Eleven strictly correlated electrons in a dome-shaped dot with a Gaussian core

In the continuous plane, eleven electrons have a density ρ that is the sum of a part ∝ exp(−r²), holding 8, and a part ∝ (1 − r²/36)² for r < 6, holding 3. Pairs at distance d repel with w = 1/d. V is the least mean repulsion of any plan, a joint distribution of the 11 positions with density ρ.

Bounds on V are rounded outwards (lower ones down, upper ones up), and percentages come from the printed numbers unless stated otherwise.

A first bound uses only ∫r²ρ = 8·1 + 3·9 = 35. As Σ_{i<j} d² = 11Σ|r_i|² − |Σr_i|², the mean d² of the 55 pairs is at most (1/5)·35 = 7, and since w is falling and convex in d², V is at least 55 times w at that d²: V ≥ 20.7.

Upper bounds. The mean number N(r) within r is 1, 2, … at r = 0.359, 0.526, 0.669, 0.809, 0.954, 1.12, 1.32, 1.61, 2.21, 3.32. Cut ρ into 2200 thin annuli of equal weight, deal them into 200 equally likely configurations, optimize each one's angles and rotate it at random. Placing electrons at N(r) = t, 1 + t, 2 + t, … for 0 < t < 1 gives V ≤ 35.2505, the zigzag t, 2 − t, 2 + t, 4 − t, 4 + t, … gives 35.1162, and annealing the deal gives 35.0766 (5 s).

Lower bounds. Suppose w ≥ g = u(r) + u(r′) + Σ_{l≤L} K_l(r, r′) cos lθ at all radii and mutual angles θ, where each kernel K_l is positive semidefinite. Summed over all pairs and self-pairs, its term is a sum of squared multipole moments, which average at least those of ρ (zero for l > 0). So V ≥ 10∫ρu + ½∬ρρK₀ − ½Σ∫ρK_l(r, r). A semidefinite program finds g in 20 radial splines, and interval arithmetic checks it everywhere, lowering it slightly where needed. Gaps to the best plan are relative to its repulsion:
L | unknowns | V ≥ | gap | time | g at r = r′ = 1
0 | 210 | 26.4582 | 25% | 4 s | 0.500
1 | 420 | 32.6869 | 6.8% | 7 s | 0.700 + 0.272 cos θ
2 | 630 | 34.4600 | 1.8% | 7 s | 0.810 + 0.424 cos θ + 0.114 cos 2θ
3 | 840 | 34.9587 | 0.34% | 8 s | 0.878 + 0.529 cos θ + 0.188 cos 2θ + 0.052 cos 3θ
4 | 1050 | 35.0491 | 0.078% | 8 s | 0.912 + 0.580 cos θ + 0.229 cos 2θ + 0.079 cos 3θ + 0.019 cos 4θ
6 | 1470 | 35.0507 | 0.074% | 10 s | 0.912 + 0.580 cos θ + 0.229 cos 2θ + 0.079 cos 3θ + 0.019 cos 4θ
Terms of g under 0.0005 in size are left out.

So 35.0507 ≤ V ≤ 35.0766. What follows is uncertified. In the best plan, multipole fluctuations account for 5% of the unrounded gap (l = 0), 23% (l = 1), 10% (l = 2), 3% (l = 3) and 2% (l = 4). The rest is any other l, w − g on the plan's pairs, and discretization.

The bound's derivative approximates the Kantorovich potential v = δV/δρ; a trap −v would balance the repulsion. The last three columns are averages over the best plan, for an electron at r and for the count within r:
r | N(r) | ρ | v − v(4.6) | r² × outward force | distance to nearest neighbour | count's variance
0.16 | 0.21 | 2.6 | 8.69 | 0.04 | 0.68 | 0.17
0.27 | 0.58 | 2.4 | 8.47 | 0.17 | 0.68 | 0.24
0.48 | 1.70 | 2.1 | 7.81 | 0.86 | 0.69 | 0.38
0.64 | 2.79 | 1.8 | 7.14 | 1.79 | 0.71 | 0.21
0.79 | 3.87 | 1.4 | 6.47 | 2.86 | 0.74 | 0.34
0.95 | 4.98 | 1.1 | 5.75 | 3.98 | 0.79 | 0.53
1.1 | 5.91 | 0.83 | 5.12 | 4.92 | 0.85 | 0.09
1.3 | 6.93 | 0.54 | 4.37 | 5.94 | 0.95 | 0.49
1.7 | 8.22 | 0.21 | 3.17 | 7.31 | 1.2 | 0.24
2.5 | 9.29 | 0.059 | 1.67 | 8.56 | 1.8 | 0.23
3.9 | 10.42 | 0.027 | 0.374 | 9.42 | 3.0 | 0.24
4.6 | 10.79 | 0.014 | 0 | 9.59 | 3.7 | 0.17

How closely the rounded series for g follow w at r = r′ = 1 (rounded and not yet lowered, they can slightly exceed it):
θ | w | L = 1 | L = 2 | L = 4 | L = 6
15° | 3.831 | 0.963 | 1.318 | 1.736 | 1.736
30° | 1.932 | 0.936 | 1.234 | 1.519 | 1.519
45° | 1.307 | 0.892 | 1.110 | 1.247 | 1.247
60° | 1.000 | 0.836 | 0.965 | 0.999 | 0.999
75° | 0.821 | 0.770 | 0.821 | 0.817 | 0.817
90° | 0.707 | 0.700 | 0.696 | 0.702 | 0.702
105° | 0.630 | 0.630 | 0.602 | 0.629 | 0.629
120° | 0.577 | 0.564 | 0.541 | 0.577 | 0.577
150° | 0.518 | 0.464 | 0.500 | 0.515 | 0.515
180° | 0.500 | 0.428 | 0.500 | 0.501 | 0.501

Each program's dual is a relaxed pair distribution. In any plan 11 + 2⟨Σ_{i<j} cos lθ⟩ is a mean square, but these distributions need to keep it nonnegative only for l ≤ L:
l | L = 1 | L = 2 | L = 4 | L = 6 | plan
1 | 0.1 | 0.4 | 0.4 | 0.4 | 0.9
2 | −89 | 0.4 | 1.5 | 1.5 | 0.5
3 | 37 | −69 | 1.3 | 1.6 | 1.0
4 | 94 | 50 | 8 | 7 | 9
5 | −25 | 3 | −0.4 | 1.9 | 1.5
6 | −50 | 59 | 42 | 46 | 44

Some of the plan's configurations, as radii and angles from the outermost, with their repulsion before rounding:
2.9 at 0°, 2.7 at 82°, 1.7 at 290°, 1.7 at 152°, 1.4 at 221°, 0.89 at 40°, 0.77 at 336°, 0.75 at 105°, 0.60 at 263°, 0.59 at 180°, 0.11 at 37°: repulsion 35.6
3.5 at 0°, 2.8 at 90°, 1.8 at 288°, 1.5 at 157°, 1.3 at 222°, 0.98 at 42°, 0.85 at 339°, 0.75 at 106°, 0.58 at 270°, 0.51 at 181°, 0.19 at 31°: repulsion 35.3
3.6 at 0°, 3.2 at 100°, 1.7 at 291°, 1.5 at 164°, 1.2 at 228°, 1.1 at 48°, 0.86 at 345°, 0.80 at 110°, 0.52 at 278°, 0.47 at 182°, 0.25 at 42°: repulsion 35.1
4.7 at 0°, 2.5 at 96°, 2.2 at 274°, 1.2 at 153°, 1.1 at 216°, 1.1 at 37°, 1.0 at 332°, 0.69 at 97°, 0.62 at 272°, 0.38 at 181°, 0.30 at 10°: repulsion 34.8
4.7 at 0°, 3.0 at 112°, 1.8 at 286°, 1.3 at 167°, 1.2 at 50°, 1.0 at 229°, 0.99 at 346°, 0.76 at 109°, 0.54 at 286°, 0.37 at 183°, 0.34 at 34°: repulsion 34.8